Casimir bounds for Fe₇ as a sulfide-bridged vertex-sharing double cubane

All 7 sites are Fe²⁺ (s = 2). H = Σ J Sᵢ·Sⱼ over 12 bonds (model values, cm⁻¹):
J = 50 on 1–2, 1–3, 1–4, 2–3, 2–4, 3–4, 4–5, 4–6, 4–7, 5–6, 5–7, 6–7
Bound E₀, the lowest of its 78,125 energies, by splitting H into solvable pieces.

Bounds are rounded outwards (lower ones down, upper ones up). Gaps, the slack and its shares come from the printed numbers.

If H is a sum of pieces, E₀ is at least the sum of their lowest eigenvalues. S(A) sums the spins on the sites A, so S(A)² = Σ s(s+1) + 2Σ Sᵢ·Sⱼ. Two such spins of sizes a and b, coupled to c (written a ⊗ b → c), have S(A)·S(B) = [c(c+1) − a(a+1) − b(b+1)]/2. Images are under the 72 symmetries generated by (2 3), (6 7), (5 6), (1 2) and (1 5)(2 6)(3 7).

Minimizing each bond, E₀ ≥ −12×50×2×(2 + 1) = −3600. That would need S₄·S(1,2,3,5,6,7) = −6×6 = −36, below its minimum −26.

A star is a site with some of its neighbours. A linear program shares the couplings among stars:
  25 S₄·S(1,2,3,5,6,7) ≥ −25×2×(12 + 1) = −650
  25 S₁·S(2,3,4) ≥ −25×2×(6 + 1) = −350; likewise S₂·S(1,3,4), S₃·S(1,2,4), S₅·S(4,6,7), S₆·S(4,5,7) and S₇·S(4,5,6)
Pairs in several pieces get their full J: 2×25 = 50 on 1–2, 1–4 (and pairs equivalent by symmetry). So E₀ ≥ −650 − 6×350 = −2750. No weights do better: ⟨Sᵢ·Sⱼ⟩ = −29/6 on 1–2, 1–3, 2–3, 5–6, 5–7, 6–7; −13/3 on 1–4, 2–4, 3–4, 4–5, 4–6, 4–7 obeys all such inequalities at this energy. But it makes S(1,2,3,4)² = 24 + 2×(−3×29/6 − 3×13/3) = −31, below its minimum 0.

Adding triangles and tetrahedra:
  25 S(1,2,3,4)² ≥ 0; likewise S(4,5,6,7)²
Subtract the squares' s(s+1) terms, 200×6 = 1200. So E₀ ≥ −1200. Bicliques such as S(1,2)·S(3,4) gain nothing.

S(A)², S(B)² and S(A)·S(B) commute, so mixed pieces are solvable too, bonded or not:
  44 S₄·S(1,2,3,5,6,7) + 11 S(1,2,3,5,6,7)² is least at 2 ⊗ 4 → 2: 44×(−10) + 11×20 = −220
  −22 S(1,2,3)·S(5,6,7) + 9.5 S(1,2,3)² + 9.5 S(5,6,7)² is least at 0 ⊗ 0 → 0: −22×0 + 9.5×0 + 9.5×0 = 0
  6 S₄·S(1,2,3) + 4.5 S(1,2,3)² is least at 2 ⊗ 2 → 0: 6×(−6) + 4.5×6 = −9 [2 images]
Pairs in several pieces get their full J: 22 + 19 + 9 = 50 on 1–2; 44 + 6 = 50 on 1–4; 22 − 22 = 0 on 1–5 (and pairs equivalent by symmetry). Subtract the squares' s(s+1) terms, 150×6 = 900. So E₀ ≥ −220 − 2×9 − 900 = −1138.

Any state's mean energy bounds E₀ from above. A collinear state with 2, 4, 5 down frustrates 1–3, 2–4, 4–5, 6–7 and gives −8×200 + 4×200 = −800. In a coupled state Sᵢ acts as gᵢS(A) (projection theorem), with g = 1 at first. Joining A to B adds the energy K times the product S(A)·S(B), where K = Σ J gᵢgⱼ over the bonds between them:
  Align S(1,5) to 4: g = 1/2.
  S₂ with S₃, 2 ⊗ 2 → 0: product (0 − 6 − 6)/2 = −6, K = 50, energy −300.
  S₆ with S₇, 2 ⊗ 2 → 0: product (0 − 6 − 6)/2 = −6, K = 50, energy −300.
  S(1,5) with S₄, 4 ⊗ 2 → 2: product (6 − 20 − 6)/2 = −10, K = 2×50×(1/2) = 50, energy −500.
So E₀ ≤ −2×300 − 500 = −1100, with S = 2 carried by S(1,4,5).

method | certified E₀ | relative gap to −1100.0
12 bonds | ≥ −3600.0 | 227%
+ 81 stars | ≥ −2750.0 | 150%
+ 10 triangles and tetrahedra | ≥ −1200.0 | 9.1%
+ 6 bicliques | ≥ −1200.0 | 9.1%
4 pieces as above | ≥ −1138.0 | 3.5%
best mixed pieces found (<0.1 s) | ≥ −1137.6 | 3.4%
SDP, ⟨O†O⟩ ≥ 0 for O linear in the spins (3 moments, <0.1 s) | ≥ −1200.1 | 9.1%
SDP, O quadratic (19 moments, <0.1 s) | ≥ −1116.9 | 1.5%
collinear | ≤ −800.0 | 27%
coupled | ≤ −1100.0 | 0
diagonalization (blocks ≤ 1260, 2 s) | −1100.001 to −1099.999 | <0.001%

Uncertified ⟨Sᵢ·Sⱼ⟩, averaged over images, in one of the degenerate ground states (coupled state in brackets): −2.67 (−2.00) on 1–2, −1.00 (−1.67) on 1–4. The last split's slack, −1100 + 1138 = 38, divides among its pieces by how far their means in that state (from unrounded correlations) exceed their minima:
piece | mean | minimum | share with images
44 S₄·S(1,2,3,5,6,7) + 11 S(1,2,3,5,6,7)² | −198 | −220 | 58%
−22 S(1,2,3)·S(5,6,7) + 9.5 S(1,2,3)² + 9.5 S(5,6,7)² | 16 | 0 | 42%
6 S₄·S(1,2,3) + 4.5 S(1,2,3)² | −9 | −9 | 0%